A lower bound from overlapping impurity models for a 12-site piece of the triangular lattice in the Hubbard model

The sites, with one orbital each, lie on a triangular grid:

 1               2   3
   4   5   6   7   8
     9  10  11
      12

The 19 nearest-neighbour bonds are 2–3, 4–5–6–7–8, 9–10–11, 1–4, 2–7, 2–8, 3–8, 4–9, 5–9, 5–10, 6–10, 6–11, 7–11, 9–12 and 10–12. The Hamiltonian is H = −t Σ hᵢⱼ + U Σ nᵢ↑nᵢ↓, where hᵢⱼ = Σσ (c†ᵢσ cⱼσ + h.c.) hops along a bond. Here t = 1 and U = 3, so energies are in units of t.

We bound E₀, the lowest energy of this finite lattice model with 14 electrons, by writing H as small impurity models plus free electrons.

Bounds are rounded outwards (lower ones down, upper ones up). Gaps and their percentages come from the printed numbers.

The one-electron levels are −3.636, −2.672, −1.630, −0.934, −0.138, 0.292, 0.817, 1, 1.247, 1.624, 1.906 and 2.124, so 14 free electrons close a shell below a gap of 0.183. The best determinant found, which breaks spin symmetry with |n↑ − n↓| up to 0.66, gives −4.102 and a Lanczos vector of spin 0 over 627,264 determinants gives E₀ ≤ −5.134. The difference, 1.032, serves as the correlation energy.

Let P be the spin-summed density matrix of free electrons at a temperature τ. For τ = 2, the best of seven tried for single sites, the chemical potential is 0.86 and the occupations, each rounded from its full value, are 1.81, 1.71, 1.55, 1.42, 1.24, 1.14, 1.01, 0.96, 0.90, 0.81, 0.74 and 0.69. In P, site i is tied to just one other orbital, its bath fᵢ ∝ Σ Pᵢⱼcⱼ over j ≠ i. Since 3n↑n↓ = 1.5(n − 1)² + 1.5(n − 1), we take from H, for each site, the two-orbital piece 1.5(nᵢ − 1)² − vΣσ(c†ᵢσfᵢσ + h.c.) + a(nᵢ − 1) + b(Σσ f†ᵢσfᵢσ − 1), with fᵢ normalized. What remains has no interaction, and the lowest energies of all the parts add up to a lower bound, although the fᵢ overlap. A piece's lowest energy is taken over all electron numbers. Below, fᵢ is row i of 100P, rounded and without its smallest entries, for the first of the equivalent sites; v, a and b are tuned; and the slack is the piece's mean in the symmetry-averaged trial state less its bound.

sites | fᵢ ∝ | v | a | b | energy ≥ | slack
1 | 23c₄ | 0.38 | −1.3 | −0.21 | −0.4368 | 0.075
2, 8 | 21c₃ + 20c₇ + 20c₈ − 2c₁₁ | 0.62 | −1.01 | −0.43 | −0.7421 | 0.075
3 | 21c₂ + 21c₈ − 3c₇ | 0.53 | −1.16 | −0.33 | −0.6243 | 0.115
4 | 23c₁ + 21c₅ + 21c₉ − 3c₁₀ − 2c₆ − 2c₁₂ | 0.71 | −1.09 | −0.46 | −0.9017 | 0.091
5 | 21c₄ + 20c₆ + 19c₉ + 19c₁₀ − 3c₁₁ − 3c₁₂ − 2c₇ | 0.7 | −0.95 | −0.52 | −0.8661 | 0.098
6 | 20c₅ + 20c₇ + 20c₁₁ + 19c₁₀ − 3c₉ − 2c₄ − 2c₁₂ | 0.81 | −0.98 | −0.63 | −1.0493 | 0.085
7 | 21c₁₁ + 20c₂ + 20c₆ + 20c₈ − 3c₃ − 3c₁₀ − 2c₅ | 0.75 | −1.07 | −0.55 | −0.9582 | 0.085
9 | 21c₄ + 21c₁₂ + 19c₅ + 19c₁₀ − 3c₆ − 2c₁₁ | 0.76 | −0.99 | −0.58 | −0.9703 | 0.105
10 | 21c₁₂ + 20c₁₁ + 19c₅ + 19c₆ + 19c₉ − 3c₄ − 3c₇ | 0.81 | −0.88 | −0.65 | −1.0443 | 0.133
11 | 21c₇ + 20c₆ + 20c₁₀ − 3c₅ − 2c₂ − 2c₈ − 2c₉ | 0.65 | −1.16 | −0.44 | −0.8103 | 0.111
12 | 21c₉ + 21c₁₀ − 3c₅ − 2c₄ − 2c₆ | 0.57 | −1.19 | −0.37 | −0.6938 | 0.087

The 12 pieces add up to at least −9.8393. H's one-body matrix less theirs has eigenvalues e = 1.1603, 1.2145, 1.2900, 1.3182, 1.4324, 1.4405, 1.4453, 1.4483, 1.5857, 1.8467, 2.0136 and 2.1947, and the remainder is Σ e(n − 1) over those orbitals, plus (U/2)(14 − 12) = 3. With 14 electrons Σ e(n − 1) is at least 0.212, so E₀ ≥ 3 + 0.212 − 9.8393 = −6.6273. The 12 pieces' slacks add up to 1.135, which is 76% of the 1.4933 between this and the upper bound. The pieces take so much hopping that the gap at the Fermi level shrinks from 0.183 to almost nothing in the remainder.

With P unrounded, τ sets how far the baths reach. A piece can also be a bond with its baths (orthogonalized to it and each other), any one-body terms and tuned shares of U. Each bound is found and verified in about 0.3 s for sites and 1.7 s for bonds, and gaps are shares of the correlation energy.

τ | neighbours' share of Σ Pᵢⱼ², i ≠ j | E₀ ≥ from 12 sites | gap | E₀ ≥ from 19 bonds | gap
0.1 | 73% | −7.476 | 227% | −6.121 | 96%
0.2 | 76% | −7.197 | 200% | −6.105 | 94%
0.3 | 80% | −7.034 | 184% | −6.088 | 92%
0.5 | 86% | −6.773 | 159% | −6.040 | 88%
0.7 | 91% | −6.602 | 142% | −6.016 | 85%
1 | 95% | −6.507 | 133% | −6.019 | 86%
2 | 99% | −6.506 | 133% | −6.063 | 90%

Without baths, the bounds and gaps are −9.667 (439%) for sites, −8.785 (354%) for bonds and −7.299 (210%) for triples. At best, −6.016 ≤ E₀ ≤ −5.134. At other U, the best of those temperatures give:

U | best determinant | E₀ ≤ | τ | E₀ ≥ from sites | gap | τ | E₀ ≥ from bonds | gap
0.5 | −13.6269 | −13.6651 | 0.1 | −13.9737 | 808% | 0.1 | −13.7731 | 283%
1 | −11.650 | −11.789 | 2 | −12.348 | 402% | 0.1 | −12.030 | 173%
2 | −7.757 | −8.299 | 1 | −9.261 | 177% | 0.1 | −8.891 | 109%
4 | −0.965 | −2.246 | 2 | −3.979 | 135% | 1 | −3.341 | 85%
8 | 8.959 | 7.666 | 2 | 5.052 | 202% | 2 | 6.141 | 118%